Ising three-leg ladder, with J₁, J₂, J₃, J₄, J₅, J₆ and h

Each cell of an infinite three-leg ladder has spins a, b and c, each ±1. A prime marks a spin of the previous cell. The energy is the sum over cells of w = J₁(ab + bc) + J₂(aa′ + cc′) + J₃bb′ + J₄(ab′ + bc′) + J₅ac + J₆(aba′b′ + bcb′c′) − h(a + b + c). Bound the least energy per cell, E₀, over all sequences, for (J₁, J₂, J₃, J₄, J₅, J₆, h) = (−8, 1, 3, 3, 6, 5, 4), (−5, 5, 5, 2, 4, −3, 3) and (1, 2, 1, 2, 1, −2, 1).

A sequence is a walk v → v′ on 8 states, the last cell, and w(x) is the cost of appending x. For any function u, u(v′) − u(v) telescopes, so E₀ ≥ min [w + u(v′) − u(v)] over all steps. Any cycle's mean cost is an upper bound, and the best u reaches the minimum mean cycle.

For (−8, 1, 3, 3, 6, 5, 4), no step is cheaper than appending +++ to +−+, so E₀ ≥ −16 + 2 − 3 + 6 − 10 − 12 = −33. Howard's policy iteration chooses one step p from each state, at first the cheapest. It keeps the best cycle, reroutes the states that miss it, and solves u(v) = w − (cycle mean) + u(v′) along p. The next round takes the steps of least w + u(v′). The table gives each round's p, after rerouting, and its u.

v | w(+++) | w(++−) | w(+−+) | w(+−−) | w(−++) | w(−+−) | w(−−+) | w(−−−) | p₁ | u₁ | p₂ | u₂ | p₃ | u₃ | p₄ | u₄
+++ | −1 | −1 | 7 | −5 | −7 | 17 | −11 | 1 | −−+ | 0 | −−+ | 2 | −−+ | 0 | −−+ | 11
++− | −19 | 5 | 21 | −7 | −25 | 23 | 3 | −1 | −++ | −15 | −++ | 0 | −++ | −40/3 | −++ | 0
+−+ | −33 | −13 | 27 | −5 | −7 | 37 | 1 | −7 | +++ | −15 | +++ | −12 | +++ | −40/3 | +++ | 0
+−− | −31 | −27 | 21 | 13 | −5 | 23 | −5 | 11 | +++ | −13 | ++− | −8 | +++ | −34/3 | ++− | −5
−++ | −13 | −13 | 15 | 3 | 5 | 29 | −19 | −7 | −−+ | −8 | ++− | 6 | −−+ | −8 | −−+ | 3
−+− | −31 | −7 | 29 | 1 | −13 | 35 | −5 | −9 | +++ | −13 | +++ | −10 | +++ | −34/3 | +++ | 2
−−+ | −25 | −5 | 15 | −17 | −15 | 29 | 13 | 5 | +++ | −7 | +−− | −6 | +−− | −26/3 | +−− | 0
−−− | −23 | −19 | 9 | 1 | −13 | 15 | 7 | 23 | +++ | −5 | ++− | 0 | +++ | −10/3 | ++− | 3

Gaps are relative to the full range of the energy per cell, from the minimum to the maximum mean cycle, 57.
Round 1: repeating (−−+ +++) gives E₀ ≤ −18. A worst step, +−− → ++−, gives E₀ ≥ −27 − 15 + 13 = −29, a gap of 19%.
Round 2: repeating (−++ ++−) gives E₀ ≤ −19. The worst step, −++ → −−+, gives E₀ ≥ −19 − 6 − 6 = −31, a gap of 21%.
Round 3: repeating (−−+ +−− +++) gives E₀ ≤ −59/3. A worst step, +−− → ++−, gives E₀ ≥ −27 − 40/3 + 34/3 = −29, a gap of 16%.
Round 4: repeating (−++ −−+ +−− ++−) gives E₀ ≤ −22. Take u = u₄. Then no excess Δ = w + u(v′) − u(v) + 22 is negative:

v | u | Δ(+++) | Δ(++−) | Δ(+−+) | Δ(+−−) | Δ(−++) | Δ(−+−) | Δ(−−+) | Δ(−−−)
+++ | 11 | 21 | 10 | 18 | 1 | 7 | 30 | 0 | 15
++− | 0 | 14 | 27 | 43 | 10 | 0 | 47 | 25 | 24
+−+ | 0 | 0 | 9 | 49 | 12 | 18 | 61 | 23 | 18
+−− | −5 | 7 | 0 | 48 | 35 | 25 | 52 | 22 | 41
−++ | 3 | 17 | 6 | 34 | 17 | 27 | 50 | 0 | 15
−+− | 2 | 0 | 13 | 49 | 16 | 10 | 57 | 15 | 14
−−+ | 0 | 8 | 17 | 37 | 0 | 10 | 53 | 35 | 30
−−− | 3 | 7 | 0 | 28 | 15 | 9 | 36 | 26 | 45

Δ vanishes along +−− → ++− → −++ → −−+ → +−−, which repeats (++− −++ −−+ +−−), so E₀ = −2J₄ − J₅ − 2J₆ = −22. No other cycle ties. A cheapest fault, …(++− −++ −−+ +−−) ++− −++ ++− −++ −−+ +−− (++− −++ −−+ +−−)…, pays 6 on −++ → ++−. Now vary h ≥ 0 alone. As E₀ is concave, certificates at the crossings and limits (not shown) prove the whole table.

a ground state | E₀ | range
(++− −++ −−+ +−−) | −22 | 0 ≤ h ≤ 7
(++− −++) | −15 − h | 7 ≤ h ≤ 10
(+++ +−+) | −5 − 2h | 10 ≤ h ≤ 16
(+++) | 11 − 3h | h ≥ 16

For (−5, 5, 5, 2, 4, −3, 3), no step is cheaper than appending +++ to −−−, so E₀ ≥ −10 − 10 − 5 − 4 + 4 − 6 − 9 = −40.

v | w(+++) | w(++−) | w(+−+) | w(+−−) | w(−++) | w(−+−) | w(−−+) | w(−−−) | p₁ | u₁ | p₂ | u₂
+++ | −2 | 2 | 22 | −6 | −2 | 18 | −10 | −22 | −−− | 0 | −−− | 0
++− | −10 | 2 | 10 | 14 | −10 | 18 | −22 | −2 | −−+ | 20 | −−+ | 20
+−+ | −4 | −12 | 16 | 0 | −8 | 0 | 4 | 4 | ++− | 39 | −−− | 26
+−− | −24 | 0 | 16 | 8 | −28 | 12 | 4 | 12 | +++ | 7 | +++ | 7
−++ | −6 | −2 | 6 | −22 | 2 | 22 | 6 | −6 | +−− | 16 | +−− | 16
−+− | −14 | −2 | −6 | −2 | −6 | 22 | −6 | 14 | +++ | 17 | +++ | 17
−−+ | −20 | −28 | 12 | −4 | 8 | 16 | 8 | 8 | +++ | 11 | +++ | 11
−−− | −40 | −16 | 12 | 4 | −12 | 28 | 8 | 16 | +++ | −9 | +++ | −9

Gaps are relative to the full range, 53.
Round 1: repeating (−−− +++) gives E₀ ≤ −31. The worst step, +−+ → −−−, gives E₀ ≥ 4 − 9 − 39 = −44, a gap of 25%.
Round 2: repeating (−−− +++) gives E₀ ≤ −31. Take u = u₂. Then no excess Δ = w + u(v′) − u(v) + 31 is negative:

v | u | Δ(+++) | Δ(++−) | Δ(+−+) | Δ(+−−) | Δ(−++) | Δ(−+−) | Δ(−−+) | Δ(−−−)
+++ | 0 | 29 | 53 | 79 | 32 | 45 | 66 | 32 | 0
++− | 20 | 1 | 33 | 47 | 32 | 17 | 46 | 0 | 0
+−+ | 26 | 1 | 13 | 47 | 12 | 13 | 22 | 20 | 0
+−− | 7 | 0 | 44 | 66 | 39 | 12 | 53 | 39 | 27
−++ | 16 | 9 | 33 | 47 | 0 | 33 | 54 | 32 | 0
−+− | 17 | 0 | 32 | 34 | 19 | 24 | 53 | 19 | 19
−−+ | 11 | 0 | 12 | 58 | 23 | 44 | 53 | 39 | 19
−−− | −9 | 0 | 44 | 78 | 51 | 44 | 85 | 59 | 47

Δ vanishes along −−− → +++ → −−−, which repeats (+++ −−−), so E₀ = 2J₁ − 2J₂ − J₃ − 2J₄ + J₅ + 2J₆ = −31. No other cycle ties. A cheapest fault, …(+++ −−−) +++ +++ −−− (+++ −−−)…, pays 29 on +++ → +++. Now vary J₆ alone.

a ground state | E₀ | range
(+++ −−−) | 2J₆ − 25 | J₆ ≤ 13/4
(++− −++) | −12 − 2J₆ | J₆ ≥ 13/4

For (1, 2, 1, 2, 1, −2, 1), no step is cheaper than appending +++ to −−−, so E₀ ≥ 2 − 4 − 1 − 4 + 1 − 4 − 3 = −13.

v | w(+++) | w(++−) | w(+−+) | w(+−−) | w(−++) | w(−+−) | w(−−+) | w(−−−) | p₁ | u₁
+++ | 5 | 3 | 5 | −1 | −1 | 1 | −5 | −7 | −−− | 0
++− | 1 | −1 | 1 | 11 | −5 | −3 | −9 | 5 | −−+ | 10
+−+ | 7 | −3 | −5 | −3 | 1 | −5 | 1 | 7 | +−− | 12
+−− | −5 | 1 | −1 | 1 | −11 | −1 | 5 | 11 | +++ | 5
−++ | 5 | 3 | −3 | −9 | −1 | 1 | 3 | 1 | +−− | 6
−+− | 1 | −1 | −7 | 3 | −5 | −3 | −1 | 13 | +++ | 11
−−+ | −1 | −11 | −5 | −3 | 9 | 3 | 1 | 7 | +++ | 9
−−− | −13 | −7 | −1 | 1 | −3 | 7 | 5 | 11 | +++ | −3

Round 1: repeating (−−− +++) gives E₀ ≤ −10. Take u = u₁. Then no excess Δ = w + u(v′) − u(v) + 10 is negative:

v | u | Δ(+++) | Δ(++−) | Δ(+−+) | Δ(+−−) | Δ(−++) | Δ(−+−) | Δ(−−+) | Δ(−−−)
+++ | 0 | 15 | 23 | 27 | 14 | 15 | 22 | 14 | 0
++− | 10 | 1 | 9 | 13 | 16 | 1 | 8 | 0 | 2
+−+ | 12 | 5 | 5 | 5 | 0 | 5 | 4 | 8 | 2
+−− | 5 | 0 | 16 | 16 | 11 | 0 | 15 | 19 | 13
−++ | 6 | 9 | 17 | 13 | 0 | 9 | 16 | 16 | 2
−+− | 11 | 0 | 8 | 4 | 7 | 0 | 7 | 7 | 9
−−+ | 9 | 0 | 0 | 8 | 3 | 16 | 15 | 11 | 5
−−− | −3 | 0 | 16 | 24 | 19 | 16 | 31 | 27 | 21

Δ vanishes along −−− → +++ → −−−, which repeats (+++ −−−), so E₀ = 2J₁ − 2J₂ − J₃ − 2J₄ + J₅ + 2J₆ = −10. The only other such cycles, (++− −−+) and (+−− −++), share no state with it or each other, so there is no residual entropy. Now vary J₆ alone.

a ground state | E₀ | range
(+++ −−−) | 2J₆ − 6 | J₆ ≤ −1/8
(+++ −−+ ++− −++ +−−) | (2J₆ − 31)/5 | −1/8 ≤ J₆ ≤ 1/2
(++− −++) | −5 − 2J₆ | J₆ ≥ 1/2